A wire network of four cells at flux 1/10 per square

1 2 · ·
2 2 3 4
2 2 · ·

Equal digits mark the unit squares of one cell, and thin wires follow the cells' outlines. With f = 1/10 flux quanta per square, bound the lowest eigenvalue λ of (−i d/ds − a)², where a is the vector potential along a wire and junctions are Kirchhoff. In a superconductor, λ sets the Little–Parks shift of Tc.

Bounds are rounded outwards (lower ones down, upper ones up). Percentages come from the printed bounds.

From the picture's lower left corner, the junctions are at A(1, 3), B(0, 2), C(2, 2), D(3, 2), E(2, 1), F(3, 1). A ring of length P whose flux is δ from an integer costs at least (2πδ/P)². Share out each wire's kinetic energy among rings:

cells enclosed | wires | P | flux | level | share | share×level ≥
1 | AB AB′ | 4 | 1/10 | π²/400 | 1/2 | 0.0123
4 | DF DF′ | 4 | 1/10 | π²/400 | 1/2 | 0.0123
1, 2 | AB′ AC BE CE | 10 | 3/5 | 4π²/625 | 1/2 | 0.0315
2, 3 | AB AC BE CD DF EF | 12 | 3/5 | π²/225 | 1/2 | 0.0219
3, 4 | CD CE DF′ EF | 6 | 1/5 | π²/225 | 1/2 | 0.0219

No wire's shares may exceed 1 in all, and each wire collects share×level from every ring through it. The phase θ is for later.

wire | cells beside it | ℓ | θ = 2πf∫x dy | share used | cost per probability
AB | 1, 2 | 2 | −π/5 | 1 | 0.0123 + 0.0219 = 0.0342
AB′ | 1 | 2 | 0 | 1 | 0.0123 + 0.0315 = 0.0438
AC | 2 | 2 | −2π/5 | 1 | 0.0315 + 0.0219 = 0.0534
BE | 2 | 5 | 2π/5 | 1 | 0.0315 + 0.0219 = 0.0534
CD | 3 | 1 | 0 | 1 | 0.0219 + 0.0219 = 0.0438
CE | 2, 3 | 1 | −2π/5 | 1 | 0.0315 + 0.0219 = 0.0534
DF | 3, 4 | 1 | −3π/5 | 1 | 0.0123 + 0.0219 = 0.0342
DF′ | 4 | 3 | −4π/5 | 1 | 0.0123 + 0.0219 = 0.0342
EF | 3 | 1 | 0 | 1 | 0.0219 + 0.0219 = 0.0438

The cheapest wire bounds the whole, so λ ≥ 0.0342, set by AB, DF and DF′. From above, London's trial state has constant modulus. If its phase winds (0, 1, 0, 0) times around the cells, its loop currents 2πj obey Kirchhoff's equations, with lengths as resistances and winding − flux as the source:

4j₁ − 2j₂ = −1/10
−2j₁ + 10j₂ − j₃ = 1 − 1/2
−j₂ + 4j₃ − j₄ = −1/10
−j₃ + 4j₄ = −1/10

Thus j ≈ (−0.00115, 0.04771, −0.02061, −0.03015), and Σj×(right side) ≈ 0.029046. Times 4π², over the total length 18, this gives λ ≤ 0.06371. The windings (0, 0, 0, 0) give the next-lowest value, 0.1056.

Solving on each wire gives an exact count. The levels below k² number Σ⌊kℓ/π⌋ plus the negative pivots of the Hermitian matrix with diagonal Σ cot kℓ and off-diagonals −Σexp(iθ)/sin kℓ.

Here every kℓ is below π, so only the pivots count.

k | pivots, A to F | count
0.2473 | 5.56, 1.17, 7.01, 6.63, 5.78, 4.2×10⁻⁵ | 0
0.2474 | 5.56, 1.17, 7.00, 6.63, 5.78, −0.0028 | 1

The count gives 0.061157 ≤ λ ≤ 0.061207. The rings reach 56% of that upper bound, and London's exceeds it by 4.1%.

The three methods at this and other fields:

flux f | rings' bound, best shares | λ | London's bound | windings
1/12 | 0.0280 | 0.0626 to 0.0627 | 0.0734 | (0, 0, 0, 0)
1/10 | 0.0342 | 0.061157 to 0.061207 | 0.0638 | (0, 1, 0, 0)
1/6 | 0.0195 | 0.0504 to 0.0505 | 0.0561 | (0, 1, 0, 0)
1/4 | 0.0869 | 0.141 to 0.142 | 0.179 | (0, 1, 0, 0)
1/3 | 0.0420 | 0.143 to 0.144 | 0.225 | (0, 2, 0, 0)
5/12 | 0.0930 | 0.177 to 0.178 | 0.332 | (0, 2, 1, 0)
1/2 | 0.0945 | 0.179 to 0.180 | 0.363 | (0, 3, 0, 1)